Weighted Anderson clusters for the spin-(½, 1, 3/2, ½) Heisenberg ladder with columnar dimerization

Each cell n ∈ ℤ has spins aₙ, bₙ, cₙ and dₙ of lengths ½, 1, 3/2 and ½ (ħ = 1), and

H = Σₙ [aₙ·cₙ + bₙ·dₙ + 0.5 (cₙ·aₙ₊₁ + dₙ·bₙ₊₁) + 1.5 (aₙ·bₙ + cₙ·dₙ)].

Bound the ground-state energy per cell, e, by sharing each coupling among its copies in a finite cluster, equally and then optimally.

Gaps and percentage ranges come from the printed, rounded bounds, and the ranges are rounded outwards (lower ends down, upper ends up).

If the translates of K add up to H, then e is at least K's lowest level. All bounds are verified and rounded outwards. On the consecutive sites c₁, d₁, a₂, b₂, c₂, d₂ (written c₁…d₂), equal shares give

K = a₂·c₂ + b₂·d₂ + (1/2) (c₁·a₂ + d₁·b₂) + (3/2) a₂·b₂ + (3/4) (c₁·d₁ + c₂·d₂).

The lowest sectors of K begin at −4.208 for total spin ½ (14 multiplets), −4.578 for 3/2 (21), −5.014 for 5/2 (19) and −3.199 for 7/2 (12). So e ≥ −5.014.

The lowest multiplet has ⟨c₁·d₁⟩ = −1.16 and ⟨c₂·d₂⟩ = −1.01. To first order, moving part of a positive coupling to a copy with a higher mean raises the level. Optimizing and rounding gives

K = a₂·c₂ + b₂·d₂ + 0.5 c₁·a₂ + 0.5 d₁·b₂ + 1.5 a₂·b₂ + 0.5 c₁·d₁ + c₂·d₂.

The lowest sectors of K begin at −4.181 for total spin ½, −4.560 for 3/2, −4.992 for 5/2 and −3.600 for 7/2. So e ≥ −4.992.

Matrix-product states of bond dimension χ give e ≤ −4.684 (χ = 2), −4.862 (χ = 4) and −4.864 (χ = 8 to 48). For 8 of the 16 clusters tried, picked by their results, the table has the lower bound with equal shares, that level's total spin, and the bound with optimized shares. A gap is the distance to −4.864 as a fraction of |e| ≈ 4.864.

cluster | spins | states | equal shares | total spin | gap | optimized | gap | time
d₁…a₃ | 6 | 192 | −5.408 | ½ | 11% | −5.408 | 11% | 0.01 s
a₁…b₂ | 6 | 288 | −5.088 | 2 | 4.6% | −5.064 | 4.1% | 0.02 s
c₁…d₂ | 6 | 384 | −5.014 | 5/2 | 3.1% | −4.992 | 2.6% | 0.02 s
b₁…c₂ | 6 | 576 | −4.910 | 4 | 0.95% | −4.910 | 0.95% | 0.01 s
b₁…d₂ | 7 | 1152 | −4.916 | 7/2 | 1.1% | −4.898 | 0.70% | 0.05 s
a₁…d₂ | 8 | 2304 | −4.952 | 3 | 1.8% | −4.890 | 0.53% | 0.1 s
d₁…d₃ | 9 | 4608 | −5.013 | 5/2 | 3.1% | −4.890 | 0.53% | 0.2 s
c₁…d₃ | 10 | 18432 | −4.947 | 4 | 1.7% | −4.883 | 0.39% | 0.9 s

So −4.883 ≤ e ≤ −4.864. The lower bound comes from the row c₁…d₃, whose shares are listed below. The cluster d₁…a₃, which cuts b₁·d₁, c₁·a₂, c₁·d₁ on the left and a₃·c₃, d₂·b₃, a₃·b₃ on the right, leaves an optimized gap of 0.544, which is 12 times the 0.046 of b₁…c₂, which cuts a₁·c₁, d₀·b₁, a₁·b₁ on the left and b₂·d₂, c₂·a₃, c₂·d₂ on the right. On a₁…d₂ optimizing gains 0.062. With the rest kept equal, reweighting aₙ·cₙ and bₙ·dₙ alone recovers 0.4% of the unrounded gain; aₙ·bₙ and cₙ·dₙ alone, 30% (separate gains need not add up).

On c₁…d₃, the rounded shares below, listed from left to right, prove e ≥ −4.883. At the optimum, some state of the lowest level gives all copies of a term one mean. The means are uncertified.

term | copies' means at equal shares | new shares | common mean at the optimum | trial state
aₙ·cₙ | −0.92, −0.94 | 0.38, 0.62 | −0.915 | −0.910
bₙ·dₙ | −0.66, −0.67 | 0.89, 0.11 | −0.591 | −0.588
cₙ·aₙ₊₁ | −0.70, −0.67 | 0.17, 0.33 | −0.689 | −0.670
dₙ·bₙ₊₁ | −0.48, −0.46 | −0.01, 0.51 | −0.458 | −0.432
aₙ·bₙ | −0.76, −0.75 | 0.56, 0.94 | −0.762 | −0.766
cₙ·dₙ | −1.19, −1.03, −1.07 | 0.02, 1.33, 0.15 | −1.106 | −1.111

The classical energy is −3.75, so fluctuations deepen it by 29.7 to 30.3%. Linear spin-wave theory gives −4.8018, above [−4.883, −4.864].

With coupling J on aₙ·bₙ and cₙ·dₙ, the cluster c₁…d₂ has these rounded best shares. The upper bounds use χ ≤ 16.

J | equal-share bound | shares of cₙ·dₙ | e ≥ | e ≤
0.375 | −3.271 | 0.1, 0.275 | −3.261 | −3.031
0.75 | −3.756 | 0.25, 0.5 | −3.738 | −3.559
2.25 | −6.454 | 0.75, 1.5 | −6.432 | −6.332
3 | −7.981 | 1, 2 | −7.961 | −7.880